The quadrupole moment Θ_zz of AuCN from density matrices under an energy cap

AuCN is linear, in the order Au–C–N along z. It has Au–C = 1.94 Å and C–N = 1.16 Å. Ĥ is the Coulomb Hamiltonian of 10 electrons (22 more are frozen) in 9 orbitals: 1δ⁴ 3π⁴ 8σ² of Hartree–Fock (RHF) in def2-TZVP (whose core potential replaces a further 60 electrons, not counted in the labels), and the span of their 4 most occupied MP2 natural virtuals. Its rounded integrals define a finite-basis problem, not the continuum one. Energies are in mEh, with totals counted from E(RHF) = −227.125 Eh. The Fock levels are 1δ −523, 3π −429, 8σ −429, 4π 345 and 5π 695. Percentages are uncertified weights of vectors in excitations i → a of the RHF determinant (only the largest are listed).

ψ is the lowest of 1374 ¹A₁ states (in C₂v), and A is the quadrupole moment Θ_zz, ½Σq(3z² − r²) over all charges q, about the centre of nuclear charge (in ea₀²). Operators are projected on these states. Enclose ⟨A⟩ in ψ by semidefinite programs over the 492 elements of the one- and two-electron density matrices, given the electron number N, the spin S and an upper bound U on the energy. Bounds are rounded outwards. Widths are taken from the printed bounds; other table entries, intermediate steps and diagnostics use unrounded values.

The one-electron matrix of A has the rounded eigenvalues −25.3 (×2), −8.2 (×2), −3, 0.4 (×2), 0.5 (×2), and the nuclei and frozen electrons add 61.7. Filling the unrounded ones from either end with 5 pairs gives A₋ = −79 ≤ A ≤ A₊ = 60. Shell by shell, RHF gives 61.674 (nuclei and frozen electrons) + 4×0.359 (1δ) − 4×16.417 (3π) − 2×2.998 (8σ) ≈ −8.55. Every state has ⟨O†O⟩ ≥ 0 for O ~ aa (D), a†a† (Q) and a†a (G), and ⟨O†O + OO†⟩ ≥ 0 for aaa (T1) and a†aa (T2). For O ~ a†a that keep its spin and spatial symmetry, the eigenstate ψ also obeys 7 Brillouin equations ⟨[Ĥ, O]⟩ = 0 (B) and, being the lowest, stability, ⟨[O†, [Ĥ, O]]⟩ ≥ 0 (St). So ⟨A⟩ lies between the extremes of A over all density matrices that pass these tests and have ⟨Ĥ⟩ ≤ U; no gap is needed. With U = −76.97, from full CI, verified dual solutions give these intervals, whose widths are in units of 0.0733, the distance from RHF's −8.5538 to the uncertified true −8.6271:
conditions | largest block | seconds | energy ≥ | ⟨A⟩ | width
D and occupations ≤ 2 | 16 | 0.26 | −5078 | [−67, 42] | 1500
DQ | 16 | 0.30 | −558 | [−23, 4] | 370
DQG | 23 | 0.67 | −83.1 | [−11.1, −6.1] | 68
DQG + B | 23 | 0.67 | −83.1 | [−9.04, −8.19] | 12
DQG + T1 + T2 | 189 | 21 | −77.50 | [−9.4, −7.9] | 20
DQG + T1 + T2 + B | 189 | 21 | −77.50 | [−8.73, −8.52] | 2.9

B removes 83% of the DQG width. It cannot raise the energy bound, since the relaxed set is closed under orbital rotations. T1 and T2 take the distance from that bound to U from 6.13 to 0.53, for which a square-root law predicts a width of 5×√(0.53/6.13) ≈ 1.5; it is 1.5. Keeping occupations between 0 and 2, DQG + B gives [−9.2, −8.0] without D, [−9.3, −8.0] without Q and [−19, 0] without G.

On states of this N and S, with the squares O†O sorted by O's spin, the DQG certificates read, with rounded multipliers, A + 11.1 ⪰ 0.199(U − Ĥ) + squares, whose mean in ψ includes 82% from singlet G, 9.0% from triplet G and 4.7% from singlet D; and −6.1 − A ⪰ 0.200(U − Ĥ) + squares, whose mean in ψ includes 82% from singlet G, 7.8% from triplet G and 5.3% from singlet D. DQG's extreme one-electron density matrices (uncertified) differ most in:
element | of A | at the minimum | in ψ | at the maximum
3π–4π | 8.6 | −0.069 | −0.002 | 0.070
3π–5π | 1.5 | −0.009 | 0.001 | −0.001
4π–5π | 5.2 | −0.009 | −0.007 | −0.007
1δ (one orbital) | 0.4 | 1.994 | 1.996 | 1.995
The minimum has |⟨[Ĥ, O]⟩| = 160 for the rotation of 3π into 4π, and a violated doublet T2 condition, led by a†(4π) a(4π) a(3π). The maximum has |⟨[Ĥ, O]⟩| = 160 for the rotation of 3π into 4π, and a violated doublet T2 condition, led by a†(4π) a(4π) a(3π).

Looser caps give these intervals, beside the extremes over genuine states under the same cap:
cap U | all ¹A₁ states (uncertified) | DQG | DQG + B | DQG + B + St
none | – | [−79, 60] | [−77, 59] | [−54, 27]
0 (RHF) | [−17, 0.09] | [−18, 1] | [−11.0, −6.2] | [−11.0, −6.2]
−73.9 (CISD) | [−10.4, −6.9] | [−11.6, −5.6] | [−9.2, −8.0] | [−9.2, −8.0]
−76.97 (full CI) | [−8.69, −8.56] | [−11.1, −6.1] | [−9.04, −8.19] | [−9.04, −8.19]

Under the RHF and CISD caps, DQG + B gives a narrower interval than perfect knowledge of which density matrices belong to states would. With no cap, B and St leave 58% of DQG's interval, and B alone 98%. Every interval contains the RHF value, −8.554, so the direction of the correlation shift is not decided. ⟨A⟩ is negative, as DQG is the first to prove.